Free energy of the Ising ferromagnet on the bisected hexagonal lattice

The infinite bisected hexagonal lattice has sites A to F in each cell (x,y). The bonds are A–B, A–C, A–E, A–E(0,−1), A–E(1,−1), A–F(0,−1), B–D(−1,0), B–E, B–E(0,−1), C–D, C–E, C–E(1,−1), D–E, D–E(1,0), D–E(1,−1), D–F, E–F, E–F(−1,0) and their translates, where a bare letter means cell 0. Each site has a spin + or −, and δᵢⱼ is 1 for equal spins and 0 otherwise. The Boltzmann weight has a factor (4/3)^δᵢⱼ for each bond. Up to a shift of the energy's zero, that is H = −ΣJσᵢσⱼ with βJ = 0.144. Z sums these weights on a box of N sites with free boundaries. Bound p = lim (ln Z)/N, which is −βf per site.

Bounds are rounded outwards (lower ones down, upper ones up). Gaps and percentages come from the printed numbers.

The best product state found is uniform. By Gibbs–Bogoliubov, p is at least any state's entropy plus its mean log weight, here ln 2 + (3/2) ln(4/3), so p ≥ 1.1246.

Order the sites by y, then x, then letter, and write the weight as a product of one factor W per site, which depends on that site and on a few earlier ones, its shield. Summing over the last site turns its W into a number R(shield), and so on backwards, so each site multiplies Z by between min R and max R. Moving a positive factor from some sites in one W to their translates in another leaves p unchanged, and can make R more even. Each site is numbered 0, and its shield 1, 2, … is the first k of its list, but always includes those before the semicolon, with which it interacts.
A: E(1,−1), F(0,−1), E(0,−1); D(−1,0), F(−1,0), E(−1,0), E(2,−1), F(1,−1), E(3,−1), E(−2,0)
B: A, D(−1,0), E(0,−1); F(−1,0), E(1,−1), E(−1,0), E(2,−1), F(1,−1), E(3,−1), E(−2,0)
C: A, E(1,−1); F(−1,0), B, D(−1,0), E(−1,0), E(2,−1), F(1,−1), E(3,−1), F(2,−1)
D: C, E(1,−1); F(−1,0), A, B, D(−1,0), E(2,−1), F(1,−1), E(−1,0), E(3,−1)
E: D, C, B, A, F(−1,0), D(−1,0); E(−1,0), E(2,−1), E(1,−1), F(1,−1)
F: E, D; E(2,−1), E(1,−1), F(1,−1), E(3,−1), F(2,−1), E(−1,0), F(−1,0), E(4,−1)
Shield states are listed up to reversing all spins.

With nothing moved, only the sites that interact with site 0 matter.
A: W = (4/3)^(δ₀₁ + δ₀₂ + δ₀₃), so R(+++) = 64/27 + 1 = 91/27, R(++−) = R(+−+) = R(+−−) = 16/9 + 4/3 = 28/9.
B: W = (4/3)^(δ₀₁ + δ₀₂ + δ₀₃), so R(+++) = 64/27 + 1 = 91/27, R(++−) = R(+−+) = R(+−−) = 16/9 + 4/3 = 28/9.
C: W = (4/3)^(δ₀₁ + δ₀₂), so R(++) = 16/9 + 1 = 25/9, R(+−) = 2×4/3 = 8/3.
D: W = (4/3)^(δ₀₁ + δ₀₂), so R(++) = 16/9 + 1 = 25/9, R(+−) = 2×4/3 = 8/3.
E: W = (4/3)^(δ₀₁ + δ₀₂ + δ₀₃ + δ₀₄ + δ₀₅ + δ₀₆), so R(++++++) = 4096/729 + 1 = 4825/729, R(+++++−) = R(++++−+) = R(+++−++) = R(++−+++) = R(+−++++) = R(+−−−−−) = 1024/243 + 4/3 = 1348/243, R(+++−−−) = R(++−+−−) = R(++−−+−) = R(++−−−+) = R(+−++−−) = R(+−+−+−) = R(+−+−−+) = R(+−−++−) = R(+−−+−+) = R(+−−−++) = 2×64/27 = 128/27, and otherwise R = 400/81.
F: W = (4/3)^(δ₀₁ + δ₀₂), so R(++) = 16/9 + 1 = 25/9, R(+−) = 2×4/3 = 8/3.
Hence 28/9 × 28/9 × 8/3 × 8/3 × 128/27 × 8/3 ≤ e^(6p) ≤ 91/27 × 91/27 × 25/9 × 25/9 × 4825/729 × 25/9, and 1.128 ≤ p ≤ 1.231.

At k = 2, move factors from 1,3 of B to 0,3 of A; 2,3 of B to 0,2 of D; 1,2 of C to 0,1 of A; 1,2 of D to 0,2 of C; 3,4 of E to 0,1 of B; 3,6 of E to 0,2 of B; 1,2 of F to 0,1 of E and 4,6 of E to 1,2 of B.
A: W = (4/3)^(δ₀₁ + δ₀₂ + δ₀₃) · (19/18)^(δ₀₁ + δ₀₃), so R(+++) = 2.641 + 1 = 3.641, R(++−) = R(+−−) = 1.877 + 1.407 = 3.284, R(+−+) = 1.981 + 1.333 = 3.314.
B: W = (4/3)^(δ₀₁ + δ₀₂ + δ₀₃) · (18/19)^(δ₁₃ + δ₂₃) · (17/16)^(δ₀₁ + δ₀₂ − δ₁₂), so R(+++) = 2.260 + 0.845 = 3.105, R(++−) = 1.889 + 1.255 = 3.144, R(+−+) = R(+−−) = 1.7895 + 1.3421 ≈ 3.132.
C: W = (4/3)^(δ₀₁ + δ₀₂) · (18/19)^(−δ₀₂ + δ₁₂), so R(++) = 16/9 + 18/19 = 466/171, R(+−) = 4/3 + 38/27 = 74/27.
D: W = (4/3)^(δ₀₁ + δ₀₂) · (19/18)^(δ₀₂ − δ₁₂), so R(++) = 16/9 + 18/19 = 466/171, R(+−) = 4/3 + 38/27 = 74/27.
E: W = (4/3)^(δ₀₁ + δ₀₂ + δ₀₃ + δ₀₄ + δ₀₅ + δ₀₆) · (16/17)^(δ₃₄ + δ₃₆ − δ₄₆) · (22/21)^δ₀₁. The 32 sums run from R(++−+−−) = 2.337 + 2.231 = 4.568 to R(++++++) = 5.540 + 0.941 = 6.481.
F: W = (4/3)^(δ₀₁ + δ₀₂) · (21/22)^δ₁₂, so R(++) = 56/33 + 21/22 = 175/66, R(+−) = 2×4/3 = 8/3.
Hence, rounding outwards, 3.283 × 3.105 × 466/171 × 466/171 × 4.568 × 175/66 ≤ e^(6p) ≤ 3.642 × 3.144 × 74/27 × 74/27 × 6.482 × 8/3, and 1.136 ≤ p ≤ 1.218.

Next, arbitrary moved factors are optimized for each side separately, the lower one by a local search. The upper bound is then the Markov entropy decomposition, which replaces the entropy per site by that of a site given its shield. Gaps are relative to Δ = p − 1.1247, the gain over uniformly random states, which is 0.0389 at the midpoint of the best bounds.
k | shield states | p ≥ | p ≤ | gap/Δ | time
2 | 46 | 1.141 | 1.193 | 134% | 0.1 s
3 | 52 | 1.143 | 1.186 | 111% | 0.1 s
4 | 72 | 1.145 | 1.181 | 93% | 0.1 s
5 | 112 | 1.154 | 1.174 | 51% | 0.1 s
6 | 192 | 1.157 | 1.171 | 36% | 0.2 s
7 | 384 | 1.1613 | 1.1663 | 13% | 0.3 s
8 | 768 | 1.1622 | 1.1650 | 7.2% | 1 s
9 | 1,536 | 1.1631 | 1.1642 | 2.8% | 4 s
10 | 3,072 | 1.16339 | 1.16386 | 1.2% | 22 s

The Bethe approximation, 1.1556, lies 20% of Δ below the best lower bound. At k = 7, the upper bound is 1.231 with nothing moved, no better with one-site factors, 1.1670 with pairs, no better with triples and 1.1663 with four-site factors, as with all factors.

The local distribution that attains the k = 10 upper bound has, uncertified, ⟨δᵢⱼ⟩ = 0.605, against 0.500 in the product state. With the weight (4/3)^(δᵢⱼ) changed to w^(δᵢⱼ), w = 80/63 gives p ≤ 1.07724 and w = 7/5 gives p ≤ 1.25449. As p is convex in ln w, with slope 3⟨δᵢⱼ⟩, chords to p ≥ 1.16339 prove 0.588 ≤ ⟨δᵢⱼ⟩ ≤ 0.623, averaged over bonds. For the entropy s = p − 3⟨δᵢⱼ⟩ ln(4/3) that means 0.625 ≤ s ≤ 0.657, out of ln 2 = 0.693.